Charge transfer with three strictly correlated electrons on 7 sites of a body-centred cubic lattice

A finite lattice model has three electrons, at most one per site. With coordinates in units of 1/√3, the sites are A (2,4,0), B (1,1,1), C (1,3,1), D (3,3,1), E (0,0,2), F (0,2,2), G (2,2,2). The Coulomb pair energy 36/r is rounded to w = 36, 31, 22, 19, 18, 14, 13 at squared distances r² = 1, 4/3, 8/3, 11/3, 4, 19/3, 8. For 0 ≤ x ≤ 0.9 the mean occupations are ρ = A 0.3, B 0.4, C 0.4, D x, E 0.9 − x, F 0.6, G 0.4. A plan is a mixture of configurations (lists of occupied sites) with these means, and V(x) is the least mean repulsion of any plan.

The pair energies are
   B  C  D  E  F  G
A 19 36 36 13 18 22
B    31 22 36 36 36
C       31 19 36 36
D          14 19 36
E             31 22
F                31

Lower bounds. For a potential u on the sites, let c be the least of repulsion minus summed u over the 35 configurations. Averaging over a plan gives V(x) ≥ c + Σ u_i ρ_i(x), a line of slope u_D − u_E. Each u below is optimal at the stated x, and a configuration that attains c is in brackets.
1. At x = 0, u = (0, 31, 20, 2, 20, 27, 22) has c = 73 − 58 = 15 (ABF) and Σuρ = 63.4 − 18x, so V ≥ 78.4 − 18x.
2. At x = 0.9, u = (16, 20, 23, 31, 0, 16, 29) has c = 77 − 67 = 10 (ABD) and Σuρ = 43.2 + 31x, so V ≥ 53.2 + 31x.
3. Lines 1 and 2 cross at x ≈ 0.51, where u = (1, 20, 21, 5, 0, 14, 18) has c = 73 − 35 = 38 (ABF) and Σuρ = 32.3 + 5x, so V ≥ 70.3 + 5x.
4. Lines 1 and 3 cross at x ≈ 0.35, where u = (0, 19, 20, 4, 6, 20, 17) has c = 73 − 39 = 34 (ABF) and Σuρ = 39.8 − 2x, so V ≥ 73.8 − 2x.
5. Lines 2 and 3 cross at x ≈ 0.66, where u = (1, 20, 21, 16, 0, 14, 29) has c = 77 − 50 = 27 (ABG) and Σuρ = 36.7 + 16x, so V ≥ 63.7 + 16x.
6. Lines 1 and 4 cross at x ≈ 0.29, where u = (0, 33, 20, 4, 20, 27, 24) has c = 73 − 60 = 13 (ABF) and Σuρ = 65 − 16x, so V ≥ 78 − 16x.

Upper bounds. At both ends, and wherever the highest line changes, a plan attains it:
x = 0: 0.3 BCE + 0.3 EFG + 0.2 AEF + 0.1 ABF + 0.1 CEG costs 0.3·86 + 0.3·84 + 0.2·62 + 0.1·73 + 0.1·77 = 78.4.
Lines 1 and 6, x = 0.4/2 = 0.2: 0.3 ABF + 0.3 CEG + 0.2 DEF + 0.1 BCE + 0.1 EFG costs 0.3·73 + 0.3·77 + 0.2·64 + 0.1·86 + 0.1·84 = 74.8.
Lines 6 and 4, x = 4.2/14 = 0.3: 0.4 CEG + 0.3 ABF + 0.2 DEF + 0.1 BDF costs 0.4·77 + 0.3·73 + 0.2·64 + 0.1·77 = 73.2.
Lines 4 and 3, x = 3.5/7 = 0.5: 0.3 BDF + 0.2 AFG + 0.2 CDE + 0.2 CEG + 0.1 ABF costs 0.3·77 + 0.2·71 + 0.2·64 + 0.2·77 + 0.1·73 = 72.8.
Lines 3 and 5, x = 6.6/11 = 0.6: 0.3 AFG + 0.3 BDF + 0.2 CDE + 0.1 BCD + 0.1 CEG costs 0.3·71 + 0.3·77 + 0.2·64 + 0.1·84 + 0.1·77 = 73.3.
Lines 5 and 2, x = 10.5/15 = 0.7: 0.3 AFG + 0.2 BCD + 0.2 BDF + 0.2 CDE + 0.1 DFG costs 0.3·71 + 0.2·84 + 0.2·77 + 0.2·64 + 0.1·86 = 74.9.
x = 0.9: 0.4 BCD + 0.3 DFG + 0.2 ADF + 0.1 AFG costs 0.4·84 + 0.3·86 + 0.2·73 + 0.1·71 = 81.1.
Mixing neighbouring plans attains it in between, so V is exact throughout. Its greatest sag below its end-to-end chord is 7.1, and relative to that the largest gap was 53% with 2 lines, 15% with 3, 8.9% with 4 and 2.5% with 5.

At a kink two potentials are optimal, so their difference stops a combination of counts n from fluctuating:
x | slope | in every optimal plan
0.2 | −18 → −16 | n(BDG) = 1
0.3 | −16 → −2 | 2n(BE) + n(FG) = 3
0.5 | −2 → 5 | n(EF) = 1
0.6 | 5 → 16 | n(DG) = 1
0.7 | 16 → 31 | 15n(AD) + 2n(CF) = 17
For any bias b between 16 and 31, V(x) − bx is least at x = 0.7.